When does the finite-range well r²(1 − r³) first bind in the d wave? Pointwise and averaged bounds

Take H = −∇² − g v(r) (ħ = 1, mass ½) in the continuum in three dimensions, with v(r) = r²(1 − r³) for r < 1 and v = 0 beyond. Bound states with ℓ = 2 appear at g = g₁, g₂, …. Write the radial function at zero energy as r²f, and bound g₁ by iterating from f₀ = 1 − 5r²/7. Compare the start 1 − 5r⁴/9, and the case of ℓ = 3.

Bounds are rounded outwards (lower ones down, upper ones up), and Temple's parameter ρ is rounded down. Errors and gaps come from the printed numbers.

Let h = Gf be the bounded solution of −h″ − 6h′/r = v f on r ≤ 1 with h′(1) = −5h(1), which joins on to the radial function 1/r³ outside. G has a positive kernel and eigenvalues 1/gⱼ, so g₁ lies between the extremes of f/Gf for any positive f (Collatz–Wielandt). Put fₙ₊₁ = Gfₙ.

v f₀ = r² − 5r⁴/7 − r⁵ + 5r⁷/7
f₁ = 17/1260 − r⁴/36 + 5r⁶/462 + r⁷/84 − 5r⁹/882
f₀/f₁ has an interior minimum just above 68.4 at r ≈ 0.49, and has its maximum (2/7)/(269/97020) = 27720/269 ≈ 103.05 at r = 1.
v f₁ = 17r²/1260 − 17r⁵/1260 − r⁶/36 + 5r⁸/462 + 5r⁹/126 − 80r¹¹/4851 − r¹²/84 + 5r¹⁴/882
f₂ = 1511/8408400 − 17r⁴/45360 + 17r⁷/105840 + r⁸/3744 − r¹⁰/13860 − 5r¹¹/22176 + 40r¹³/567567 + r¹⁴/22344 − 5r¹⁶/296352
f₁/f₂ has its minimum (17/1260)/(1511/8408400) = 340340/4533 ≈ 75.081 at r = 0, and has its maximum (269/97020)/(2015527/60389128800) = 167436360/2015527 ≈ 83.073 at r = 1. Then f₃ and f₄ are found in the same way, but not written out.

G is symmetric, so aᵢ₊ⱼ = ∫₀¹ r⁶ v fᵢ fⱼ dr depends only on i + j, and each aₖ/aₖ₊₁ is a Rayleigh quotient above g₁.
a₀ = 1/9 − 10/77 − 1/12 + 25/637 + 5/49 − 25/784 = 7373/1009008 ≈ 0.007307177
a₁ ≈ 0.0000903110832, a₀/a₁ ≈ 80.91119
a₂ ≈ 1.13031644×10⁻⁶, a₁/a₂ ≈ 79.89894
a₃ ≈ 1.41875877×10⁻⁸, a₂/a₃ ≈ 79.66939
a₄ ≈ 1.78209683×10⁻¹⁰, a₃/a₄ ≈ 79.61177

Temple's inequality needs a number ρ ≤ g₂. Here Tr G = ∫₀¹ r v dr/5 = 3/140 ≈ 0.021429, so g₁ ≤ a₁/a₂ ≤ 79.9 gives g₂ ≥ 1/(3/140 − 1/79.9) ≥ 112. With ρ = 112, g₁ ≥ (ρaₖ₊₁ − aₖ)/(ρaₖ₊₂ − aₖ₊₁) if the numerator is positive, and k = 0 gives about 0.00280766/0.0000362844. The row for fₙ gives the extremes of fₙ₋₁/fₙ, and then Temple's lower and Rayleigh's upper bound from the unrounded moments up to a₂ₙ, each pair with its relative gap.

iterate | least ratio | greatest | gap/g₁ | Temple | Rayleigh | gap/g₁
f₁ | 68.4 | 103.1 | 44% | 77.3 | 79.90 | 3.3%
f₂ | 75.0 | 83.1 | 10% | 79.47 | 79.612 | 0.18%
f₃ | 78.0 | 80.38 | 3.0% | 79.5828 | 79.5927 | 0.012%
f₄ | 79.13 | 79.79 | 0.83% | 79.59059 | 79.59131 | 0.00090%

A validated node count gives 79.591200 < g₁ < 79.591201, and g₂ ≈ 294.7. Measured from the middle of that interval, the last step divided the least ratio's error by 3.5 and Rayleigh's by 14. Knowing g₂ ≥ 294 would raise Temple's bound at f₂ to 79.59036, and cut its error from 0.15% to 0.0011%.

Starting instead from f₀ = 1 − 5r⁴/9:
v f₀ = r² − r⁵ − 5r⁶/9 + 5r⁹/9
f₁ = 163/9240 − r⁴/36 + r⁷/84 + 5r⁸/936 − 5r¹¹/1584
f₀/f₁ has its minimum 1/(163/9240) = 9240/163 ≈ 56.687 at r = 0, and has its maximum (4/9)/(37/9360) = 4160/37 ≈ 112.43 at r = 1. Indeed f₀ − (9240/163)f₁ = 5r⁴(7774 − 5148r³ − 2310r⁴ + 1365r⁷)/38142 ≥ 0.
v f₁ = 163r²/9240 − 163r⁵/9240 − r⁶/36 + 5r⁹/126 + 5r¹⁰/936 − r¹²/84 − 175r¹³/20592 + 5r¹⁶/1584
f₂ = 27901/113513400 − 163r⁴/332640 + 163r⁷/776160 + r⁸/3744 − 5r¹¹/22176 − 5r¹²/190944 + r¹⁴/22344 + 7r¹⁵/247104 − 5r¹⁸/655776
f₁/f₂ has its minimum (163/9240)/(27901/113513400) = 2002455/27901 ≈ 71.770 at r = 0, and has its maximum (37/9360)/(194761/4172126400) = 16492380/194761 ≈ 84.680 at r = 1.
a₀ = 1/9 − 1/12 − 10/117 + 5/72 + 25/1377 − 5/324 = 691/47736 ≈ 0.01447545
a₁ ≈ 0.00017554183, a₀/a₁ ≈ 82.46153
a₂ ≈ 2.1865546×10⁻⁶, a₁/a₂ ≈ 80.28239
So a₁/a₂ gives g₁ ≤ 80.29, an error of 0.88% instead of 0.39%, and f₁/f₂ lies between 71.7 and 84.7, a gap of 16% instead of 10%.

For ℓ = 3, the radial function is r³f, −h″ − 8h′/r = v f with h′(1) = −7h(1), and aᵢ₊ⱼ = ∫₀¹ r⁸ v fᵢ fⱼ dr. From f₀ = 1 − 7r²/9:
v f₀ = r² − 7r⁴/9 − r⁵ + 7r⁷/9
f₁ = 145/15876 − r⁴/44 + 7r⁶/702 + r⁷/98 − 7r⁹/1296
f₀/f₁ has an interior minimum just above 101 at r ≈ 0.46, and has its maximum (2/9)/(397/336336) = 224224/1191 ≈ 188.27 at r = 1. Then f₂ is found in the same way, but not written out.
a₀ = 1/11 − 14/117 − 1/14 + 49/1215 + 7/72 − 49/1458 = 109931/29189160 ≈ 0.003766158
a₁ ≈ 0.000028146025, a₀/a₁ ≈ 133.8078
a₂ ≈ 2.1583901×10⁻⁷, a₁/a₂ ≈ 130.4029
a₃ ≈ 1.6673171×10⁻⁹, a₂/a₃ ≈ 129.4529
a₄ ≈ 1.2909071×10⁻¹¹, a₃/a₄ ≈ 129.1586
Tr G² = 81/1162084 ≈ 0.000069702 and g₁ ≤ a₁/a₂ ≤ 130.5 allow ρ = 301. Temple's quotient at f₂ is about (2.86023×10⁻⁷)/(2.21831×10⁻⁹), so the moments give 128.937 ≤ g₁ ≤ 129.16, while f₁/f₂ lies between 115 and 140. These gaps are 0.17% and 19% of the node count's g₁ ≈ 129.0.